Is there a gap in a qubit chain with the move 011 ↔ 110?

Each site of an infinite chain has the states |0⟩, |1⟩, and H = Σhᵢ, where hᵢ acts on 3 consecutive sites as P₁ + P₂, with orthogonal projectors on
P₁: 2|011⟩ − |110⟩
P₂: |010⟩
Bound Δ, the infimum of the positive spectrum over all finite defects and domain walls between zero-energy states.

All bounds are rounded outwards (lower ones down, upper ones up). The percentage width comes from the printed bounds, as does the percentage after “at least”, which is rounded down.

The moves conserve the count N(1). Up to period 3, the repeating patterns on which no term acts are 0 and 1.

Upper bounds. H maps a finite defect in such patterns only to other shapes and positions of it, and any positive level among these is at least Δ (z is the Bloch phase per step, tried at ±1). A search of hundreds of defects for low levels gave these examples:
- …000 1 000… cannot move. On it H = 1.
- …111 0 111… only hops, in steps of 2. On it 5H = 5 − 2z − 2z⁻¹. At z = 1 this is 1/5.

On 4 sites, h₁+h₂ splits the strings on which it acts into connected classes:
0010 (and 3 more with this spectrum): 1
0011 0110 1100: [[4,−2,0], [−2,5,−2], [0,−2,1]]/5, eigenvalues 0, 3/5, 7/5
0111 1101 (and 1 more with this spectrum): [[4,−2], [−2,1]]/5, eigenvalues 0, 1

On 5 sites, h₁+h₂+h₃ has these classes:
00010 (and 7 more with this spectrum): 1
00011 00110 01100 11000: [[4,−2,0,0], [−2,5,−2,0], [0,−2,5,−2], [0,0,−2,1]]/5, characteristic polynomial x(x − 1)(25x² − 50x + 17), eigenvalues 0, (5 − 2√2)/5, 1, (5 + 2√2)/5
00111 01101 11001 (and 2 more with this spectrum): [[4,−2,0], [−2,5,−2], [0,−2,1]]/5, eigenvalues 0, 3/5, 7/5
01010: 2
01011 01110 11010: [[9,−2,0], [−2,5,−2], [0,−2,6]]/5, eigenvalues 3/5, 7/5, 2
10111 11101: [[4,−2], [−2,1]]/5, eigenvalues 0, 1

A short certificate, checked exactly, is M = 0.32{h₁,h₂} + 0.52{h₂,h₃} + 0.16{h₃,h₄} + 0.5{h₁,h₃} + 0.5{h₂,h₄} + {h₁,h₄} + ΣᵢΣ_P aᵢ(P) Pᵢ ≥ 0, where h = ΣP:
projector | a₁, a₂, a₃, a₄ | 1 − Σa
P₁ | 0.17, 0.29, 0.26, 0.14 | 0.14
P₂ | 0.2, 0.15, 0.35, 0.16 | 0.14
The anticommutators have total weight 1 at each distance up to 3, as in H², and farther terms commute and have products ≥ 0. So the translates of M add up to at most H² − 0.14H, and Δ ≥ 0.14.

Lower bounds. Let εₘ be the least nonzero level of m consecutive terms with open ends. Terms more than 2 apart commute, so their products are ≥ 0, and ‖h‖ ≤ 1. Squaring the block and adding its translates, as Knabe did, then gives Δ ≥ (mεₘ − 2²)/(m − 2), which no length below makes positive. More flexibly, a semidefinite program makes Σᵢⱼhᵢhⱼ/(m − |i − j|) − γΣhᵢ/m + Y⊗1 − 1⊗Y ≥ 0 on the block, where Y acts on the excited states of m − 1 terms, within each class of strings that they connect. Over all translates Y cancels and only distant products are missing, so H² ≥ γH and Δ ≥ γ.
m | largest matrix | εₘ ≥ | in the class of | unknowns in Y | γ | seconds
3 | 4 | 0.4343 | 00011 | 9 | 0.199999 | 0.04
4 | 6 | 0.3527 | 000011 | – | not run | 0.02
5 | 10 | 0.3071 | 0000011 | – | not run | 0.03
6 | 15 | 0.2792 | 00000011 | – | not run | 0.04
7 | 21 | 0.2608 | 000000011 | – | not run | 0.07
8 | 35 | 0.2482 | 0000000011 | – | not run | 0.2
9 | 56 | 0.2391 | 00000000011 | – | not run | 0.2

What mattered at m = 3. Each version of that inequality is limited by a worst block state (uncertified), whose products at distance 0, 1, … add up to about the best γ, in units of its energy. With Y = 0 it has 50, ≈0, 50% of its energy on successive terms (averaged over degenerate states), whereas Y forces equal shares.
version | % of its energy in the leading parts of h | products by distance | γ
Y = 0 | P₁: 70, P₂: 30 | 1.000, ≈0, −1.200 | none
full | P₁: 100 | 1.000, −0.313, −0.487 | 0.199999

So 0.199999 ≤ Δ ≤ 1/5, a width of under 0.001% of the upper bound. The level ε₉ exceeds Δ by at least 19%.